Testing whether energies add for a three-term power-law potential in two dimensions

(a) A particle in two dimensions has H = −∇² + V with V = 2r³ − 1/r + 4/r² (ħ²/2m = 1). E₀ is its lowest energy. The ground state has no node, so work among radial states. Here ∇²ψ = ψ″ + ψ′/r, with weight r. Let e₁ and e₂ be the corresponding energies with V replaced by V₁ = 2r³ and by V₂ = 4/r² − 1/r. Prove or refute the claim E₀ ≥ e₁ + e₂.
(b) As in (a), with V = 2r³ − 6/r + 4/r² and V₂ = 4/r² − 6/r.
(c) As in (a), with V = 2r³ − 16/r + 4/r² and V₂ = 4/r² − 16/r.

Bounds are rounded outwards (lower ones down, upper ones up). Percentages and bounds on e₁ + e₂ come from the rounded numbers as printed.

(a) Adding the two Hamiltonians counts the kinetic energy twice, so the claim is not automatic. For real W(r), integrating ‖ψ′ + Wψ‖² by parts gives H = A†A + U, with A = d/dr + W and U = V + div W − W², where div W = W′ + W/r (it is enough to treat ψ that vanish near r = 0). As A†A ≥ 0, H ≥ inf U, and a number lies under U if the difference can be written with no negative term.

For V₁. The state ψ = e^(−a²r²/2) has ⟨rⁿ⁺²⟩/⟨rⁿ⟩ = (n + 2)/(2a²) and ⟨r⟩ = √π/(2a), and kinetic energy a². So ⟨H⟩ = a² + 3√π/(2a³), which has a minimum near a = 1.32, and a = 4/3 gives e₁ ≤ 16/9 + 81√π/128 < 2.90.

For V₂. Take ψ = φ = r² e^(−r/5), so that ψ′/φ = 2/r − 1/5. Averaging over the normalized φ², ⟨rⁿ⁺¹⟩/⟨rⁿ⟩ = 5(n + 6)/2, so ⟨1/r²⟩ = 1/125 and ⟨1/r⟩ = 2/25. Then
  kinetic = ⟨1/25 − 4/(5r) + 4/r²⟩ = 1/25 − 8/125 + 4/125 = 1/125
  potential = ⟨−1/r + 4/r²⟩ = −2/25 + 4/125 = −6/125
and e₂ ≤ 1/125 − 6/125 = −1/25 = −0.04.

For V. With W = ar, U = 2r³ − a²r² + 2a − 1/r + 4/r², and inf U is largest near a = 0.854. For W = r,
  div W = 2 and W² = r²
  U = 2r³ − r² + 2 − 1/r + 4/r²
  r²(U − 5) = 2r⁵ − r⁴ − 3r² − r + 4 = r(r − 1)²(2r² + 3r + 4) + 2(r − 5/4)² + 7/8 ≥ 0
so E₀ ≥ 5.

So e₁ + e₂ ≤ 2.86 < 5.00 ≤ E₀, and the claim is true here. Numerically (uncertified) e₁ ≈ 2.886, e₂ ≈ −0.040 and E₀ ≈ 9.148, so the sum is off by 151% of the zero-point energy (4.16).

(b) For V₁. The state ψ = e^(−a²r²/2) has ⟨rⁿ⁺²⟩/⟨rⁿ⟩ = (n + 2)/(2a²) and ⟨r⟩ = √π/(2a), and kinetic energy a². So ⟨H⟩ = a² + 3√π/(2a³), which has a minimum near a = 1.32, and a = 4/3 gives e₁ ≤ 16/9 + 81√π/128 < 2.90.

For V₂. Take ψ = φ = r² e^(−6r/5), so that ψ′/φ = 2/r − 6/5. Averaging over the normalized φ², ⟨rⁿ⁺¹⟩/⟨rⁿ⟩ = 5(n + 6)/12, so ⟨1/r²⟩ = 36/125 and ⟨1/r⟩ = 12/25. Then
  kinetic = ⟨36/25 − 24/(5r) + 4/r²⟩ = 36/25 − 288/125 + 144/125 = 36/125
  potential = ⟨−6/r + 4/r²⟩ = −72/25 + 144/125 = −216/125
and e₂ ≤ 36/125 − 216/125 = −36/25 = −1.44.

For V. With W = br + a/r, U = 2r³ − b²r² + 2b − 2ab − 6/r + (4 − a²)/r², and inf U is largest near a = −1.61 and b = 2.17. For W = 13r/6 − 19/(12r),
  div W = 13/3 and W² = 169r²/36 − 247/36 + 361/(144r²)
  U = 2r³ − 169r²/36 + 403/36 − 6/r + 215/(144r²)
  r²(U − 31/8) = 2r⁵ − 169r⁴/36 + 527r²/72 − 6r + 215/144 = (r − 5/4)²[(r − 1/2)²(2r + 47/36) + (r − 7/9)² + 41/5184] + 43r/1152 + 235/9216 ≥ 0
so E₀ ≥ 31/8 > 3.87.

So e₁ + e₂ ≤ 1.46 < 3.87 ≤ E₀, and the claim is true here. Numerically (uncertified) e₁ ≈ 2.886, e₂ ≈ −1.440 and E₀ ≈ 4.098, so the sum is off by 60% of the zero-point energy (4.39).

(c) For V₁. With W = ar, U = 2r³ − a²r² + 2a, and inf U is largest near a = 1.55. For W = 3r/2,
  div W = 3 and W² = 9r²/4
  U = 2r³ − 9r²/4 + 3
  U − 165/64 = 2r³ − 9r²/4 + 27/64 = (r − 3/4)²(2r + 3/4) ≥ 0
so e₁ ≥ 165/64 > 2.57.

For V₂. With W = b + a/r, U = −b² + (−2ab + b − 16)/r + (4 − a²)/r², and inf U is largest near a = −2.00 and b = 3.20. For W = 16/5 − 2/r,
  div W = 16/(5r) and W² = 256/25 − 64/(5r) + 4/r²
  U = −256/25
so e₂ ≥ −256/25 = −10.24.

For V. The state ψ = r² e^(−ar) has ⟨rⁿ⁺¹⟩/⟨rⁿ⟩ = (n + 6)/(2a), and kinetic energy a²/5. So ⟨H⟩ = a²/5 + 84/a³ − 32a/5 + 4a²/5, which has a minimum near a = 3.80, and a = 4 gives E₀ ≤ 16/5 + 21/16 − 128/5 + 64/5 = −663/80 < −8.28.

So E₀ ≤ −8.28 < −7.67 ≤ e₁ + e₂, and the claim is false. Numerically (uncertified) e₁ ≈ 2.886, e₂ ≈ −10.240 and E₀ ≈ −8.505, so the sum is off by 16% of the zero-point energy (7.25).